The spectral gap from a supersymmetric partner

(a) On the line let W = −(1/2)e^(−x) + 3 + (1/2)e^x and H₋ = −d²/dx² + W² − W′. Bound the gap Δ above its ground state.
(b) As in (a), with W = −e^(−x) + 3 + (1/2)e^x.

Bounds are rounded outwards (lower ones down, upper ones up). Percentages come from the rounded numbers as printed.

(a) With Q = d/dx + W, H₋ = Q†Q annihilates the normalizable exp(−∫W). QQ† has the same spectrum without that zero, so Δ is the lowest level of H = QQ† = −d²/dx² + V, with V = W² + W′. Put y = e^(−x) > 0, so that y′ = −y and V = y²/4 − 5y/2 + 17/2 + 7/(2y) + 1/(4y²).

As H = H₋ + 2W′ and
  y(2W′ − 2) = y² − 2y + 1 = (y − 1)² ≥ 0
the Bakry–Émery bound is Δ ≥ 2.

For real w(x), integrating ‖ψ′ + wψ‖² by parts gives H = A†A + U, with A = d/dx + w and U = V + w′ − w². As A†A ≥ 0, Δ ≥ inf U, and a number lies under U if the difference can be written with no negative term.

With w = ay, U = (1/4 − a²)y² − (a + 5/2)y + 17/2 + 7/(2y) + 1/(4y²), and inf U is largest near a = −0.0950. For w = −y/6,
  w′ = y/6 and w² = y²/36
  U = 2y²/9 − 7y/3 + 17/2 + 7/(2y) + 1/(4y²)
  y²(U − 3) = 2y⁴/9 − 7y³/3 + 11y²/2 + 7y/2 + 1/4 = y(y − 11/2)²(2y/9 + 1/9) + 5y/36 + 1/4 ≥ 0
so Δ ≥ 3.

With w = by + a, U = (1/4 − b²)y² − (2ab + b + 5/2)y + 17/2 − a² + 7/(2y) + 1/(4y²), and inf U is largest near a = 2.19 and b = −0.500. For w = 9/4 − y/2,
  w′ = y/2 and w² = y²/4 − 9y/4 + 81/16
  U = y/4 + 55/16 + 7/(2y) + 1/(4y²)
  y²(U − 213/40) = y³/4 − 151y²/80 + 7y/2 + 1/4 = (1/4)y(y − 19/5)² + (1/80)(y − 22/5)² + 1/125 ≥ 0
so Δ ≥ 213/40 = 5.325.

With w = ky + b + a/y, U = (1/4 − k²)y² − (2bk + k + 5/2)y − 2ak − b² + 17/2 + (−2ab + a + 7/2)/y + (1/4 − a²)/y², and inf U is largest near a = 0.500, b = 2.10 and k = −0.500. For w = −y/2 + 17/8 + 1/(2y),
  w′ = y/2 + 1/(2y) and w² = y²/4 − 17y/8 + 257/64 + 17/(8y) + 1/(4y²)
  U = y/8 + 287/64 + 15/(8y)
  y(U − 109/20) = y²/8 − 309y/320 + 15/8 = (1/8)(y − 309/80)² + 519/51200 ≥ 0
so Δ ≥ 109/20 = 5.45.

No orthogonality is needed for an upper bound on the partner. Take ψ = φ = y^(41/16) e^(−9y/16), so that ψ′/φ = 9y/16 − 41/16. Averaging over the normalized φ², ⟨yⁿ⁺¹⟩/⟨yⁿ⟩ = (8n + 41)/9, so ⟨1/y²⟩ = 27/275, ⟨1/y⟩ = 3/11, ⟨y⟩ = 41/9 and ⟨y²⟩ = 2009/81. Then
  kinetic = ⟨81y²/256 − 369y/128 + 1681/256⟩ = 2009/256 − 1681/128 + 1681/256 = 41/32
  potential = ⟨y²/4 − 5y/2 + 17/2 + 7/(2y) + 1/(4y²)⟩ = 2009/324 − 205/18 + 17/2 + 21/22 + 27/1100 = 95578/22275
and Δ ≤ 41/32 + 95578/22275 < 5.5721.

So 5.4500 ≤ Δ ≤ 5.5721, a gap of 2.2% of Δ itself. Numerically (uncertified) Δ ≈ 5.56529. On the same scale the lower bounds 2.0000, 3.0000, 5.3250 and 5.4500 miss it by 64%, 46%, 4.3% and 2.1%, and the upper by 0.12%.

(b) Put y = e^(−x) > 0, so that y′ = −y and V = y² − 5y + 8 + 7/(2y) + 1/(4y²).

As H = H₋ + 2W′ and
  y(2W′ − 14/5) = 2y² − 14y/5 + 1 = 2(y − 7/10)² + 1/50 ≥ 0
the Bakry–Émery bound is Δ ≥ 14/5 = 2.8.

With w = ay, U = (1 − a²)y² − (a + 5)y + 8 + 7/(2y) + 1/(4y²), and inf U is largest near a = −0.182. For w = −y/4,
  w′ = y/4 and w² = y²/16
  U = 15y²/16 − 19y/4 + 8 + 7/(2y) + 1/(4y²)
  y²(U − 16/5) = 15y⁴/16 − 19y³/4 + 24y²/5 + 7y/2 + 1/4 = y(y − 14/5)²(15y/16 + 1/2) + (1/4)(y − 1)² + 2y/25 ≥ 0
so Δ ≥ 16/5 = 3.2.

With w = by + a, U = (1 − b²)y² − (2ab + b + 5)y + 8 − a² + 7/(2y) + 1/(4y²), and inf U is largest near a = 2.34 and b = −1.00. For w = 7/3 − y,
  w′ = y and w² = y² − 14y/3 + 49/9
  U = 2y/3 + 23/9 + 7/(2y) + 1/(4y²)
  y²(U − 203/36) = 2y³/3 − 37y²/12 + 7y/2 + 1/4 = (y − 7/3)²(2y/3 + 1/36) + 8/81 ≥ 0
so Δ ≥ 203/36 > 5.638.

With w = ky + b + a/y, U = (1 − k²)y² − (2bk + k + 5)y − 2ak − b² + 8 + (−2ab + a + 7/2)/y + (1/4 − a²)/y², and inf U is largest near a = 0.500, b = 2.16 and k = −1.00. For w = −y + 11/5 + 1/(2y),
  w′ = y + 1/(2y) and w² = y² − 22y/5 + 96/25 + 11/(5y) + 1/(4y²)
  U = 2y/5 + 104/25 + 9/(5y)
  y(U − 146/25) = 2y²/5 − 42y/25 + 9/5 = (2/5)(y − 21/10)² + 9/250 ≥ 0
so Δ ≥ 146/25 = 5.84.

Take ψ = φ = y³ e^(−6y/5), so that ψ′/φ = 6y/5 − 3. Averaging over the normalized φ², ⟨yⁿ⁺¹⟩/⟨yⁿ⟩ = 5(n + 6)/12, so ⟨1/y²⟩ = 36/125, ⟨1/y⟩ = 12/25, ⟨y⟩ = 5/2 and ⟨y²⟩ = 175/24. Then
  kinetic = ⟨36y²/25 − 36y/5 + 9⟩ = 21/2 − 18 + 9 = 3/2
  potential = ⟨y² − 5y + 8 + 7/(2y) + 1/(4y²)⟩ = 175/24 − 25/2 + 8 + 42/25 + 9/125 = 13631/3000
and Δ ≤ 3/2 + 13631/3000 = 18131/3000 < 6.044.

So 5.840 ≤ Δ ≤ 6.044, a gap of 3.4% of Δ itself. Numerically (uncertified) Δ ≈ 6.0275. On the same scale the lower bounds 2.800, 3.200, 5.638 and 5.840 miss it by 54%, 47%, 6.5% and 3.1%, and the upper by 0.27%.